How a potential on O polarizes the rest of HSO⁺

HSO⁺ lies in the yz plane, with z pointing from S to O and H on the +y side. It has S–H = 1.40 Å, S–O = 1.46 Å and ∠HSO = 104°. Ĥ is the Coulomb Hamiltonian of 12 electrons (12 more are frozen) in 9 orbitals: 6a′² 7a′² 8a′² 9a′² 2a″² 10a′² of Hartree–Fock (RHF) in cc-pVDZ, and the 3 virtual combinations closest to the STO-3G space. Its rounded integrals define a finite-basis problem, not the continuum one. Energies are in Eh, with totals counted from E(RHF) = −472.547 Eh. The Fock levels are 6a′ −1.761 (70% on O), 7a′ −1.249 (60% on S), 8a′ −0.998 (54% on O), 9a′ −0.940 (65% on O), 2a″ −0.864 (54% on O), 10a′ −0.779 (43% on O), 3a″ −0.258 (54% on S), 11a′ 0.036 (51% on H) and 12a′ 0.135 (60% on S). Percentages are uncertified weights of orbitals on atoms and, below, of vectors in excitations i → a of the RHF determinant (only the largest are listed).

ψ is the lowest of 1316 ¹A′ states (in Cs), with energy E₀. Let O_b be the number of valence electrons on atom b, in Löwdin-orthogonalized projections of the valence STO-3G functions. Adding −εO_a to Ĥ, where a is O, changes ⟨O_b⟩ by εR_b to first order. Bound R_b, first when b is H. Bounds are rounded outwards. Widths are taken from the printed bounds; other table entries, intermediate steps and diagnostics use unrounded values.

As an exception, the self-response's ratio to the uncoupled one comes from the printed numbers. Its range is rounded outwards.

R_b = 2⟨f|K⁻¹|g⟩, where K = Ĥ − E₀, and f and g are the parts of O_aψ and O_bψ orthogonal to ψ. An untimed diagonalization, then verified, supplies ψ and the gap in K ⪰ Δ for each symmetry in which f has a part:
symmetry | states | lowest state | Δ | f consists of | ‖f‖ | ‖g‖ | ⟨f, g⟩
¹A′ | 1315 | 79% 10a′² → 3a″² | 0.275 | 33% 2a″ → 3a″ and 28% 6a′ → 12a′ | 0.7675 | 0.623 | −0.0356

For any x and y, with residuals r = f − Kx and s = g − Ky, J = ⟨f, y⟩ + ⟨x, s⟩ is off by ⟨r|K⁻¹|s⟩. As ‖2K⁻¹ − 1/Δ‖ ≤ 1/Δ, R_b lies in 2J + (⟨r, s⟩ ± ‖r‖‖s‖)/Δ (Barnsley–Robinson). With x = y = 0 this is (−0.03561 ± 0.7675×0.6230)/0.275 ≈ [−1.87, 1.61]. Taking x = f/ω, with f's mean excitation energy ω = 1.07, and y likewise, gives −0.1435 + (−0.002408 ± 0.3080×0.1561)/0.275 ≈ [−0.33, 0.03]. Later rows make J stationary in larger spaces: the span of O_cψ over all atoms c, or excitations of the determinant. Widths are relative to the uncertified R_b = −0.157.
x and y | dimension | ms | 2J | centre shift | ± | R_b | relative width | R_a
x = y = 0 | 0 | 4 | 0 | −0.13 | 1.739 | [−1.87, 1.61] | 2220% | [0.00, 4.29]
x ∝ f, y ∝ g | 1 | 7 | −0.143 | −0.009 | 0.175 | [−0.33, 0.03] | 229% | [1.10, 1.80]
span of all O_cψ | 2 | 7 | −0.143 | −0.031 | 0.17 | [−0.35, 0.00] | 223% | [1.11, 1.79]
singles | 11 | 18 | −0.118 | −0.114 | 1.037 | [−1.27, 0.81] | 1320% | [0.94, 3.77]
up to doubles | 105 | 28 | −0.137 | −0.032 | 0.908 | [−1.08, 0.75] | 1170% | [0.99, 3.48]
up to triples | 395 | 24 | −0.151 | −0.03 | 0.11 | [−0.30, −0.07] | 146% | [1.33, 1.70]
up to quadruples | 890 | 54 | −0.1583 | 0.0086 | 0.0411 | [−0.191, −0.108] | 53% | [1.36, 1.48]
up to quintuples | 1215 | 120 | −0.15697 | −0.00057 | 0.00113 | [−0.1587, −0.1564] | 1.5% | [1.3702, 1.3752]

The 2 vectors made from the correlated ψ give an interval 5.2 times narrower than the 105 excitations of the determinant.

For all atoms, beside the uncertified sum over uncoupled RHF orbitals:
b | bonds from O | ⟨f, g⟩ | uncoupled | x ∝ f, y ∝ g | span of all O_cψ | up to quintuples | first of all the trial spaces to fix the sign
O | 0 | 0.5891 | 2.416 | [1.10, 1.80] | [1.11, 1.79] | [1.3702, 1.3752] | x ∝ f, y ∝ g
S | 1 | −0.5534 | −2.317 | [−1.72, −0.90] | [−1.63, −0.92] | [−1.2174, −1.2130] | x ∝ f, y ∝ g
H | 2 | −0.0356 | −0.099 | [−0.33, 0.03] | [−0.35, 0.00] | [−0.1587, −0.1564] | up to triples

Alternation of the sign with the number of bonds provably fails at H. By the best bounds on R_a, the self-response is 0.56 to 0.57 times the uncoupled one.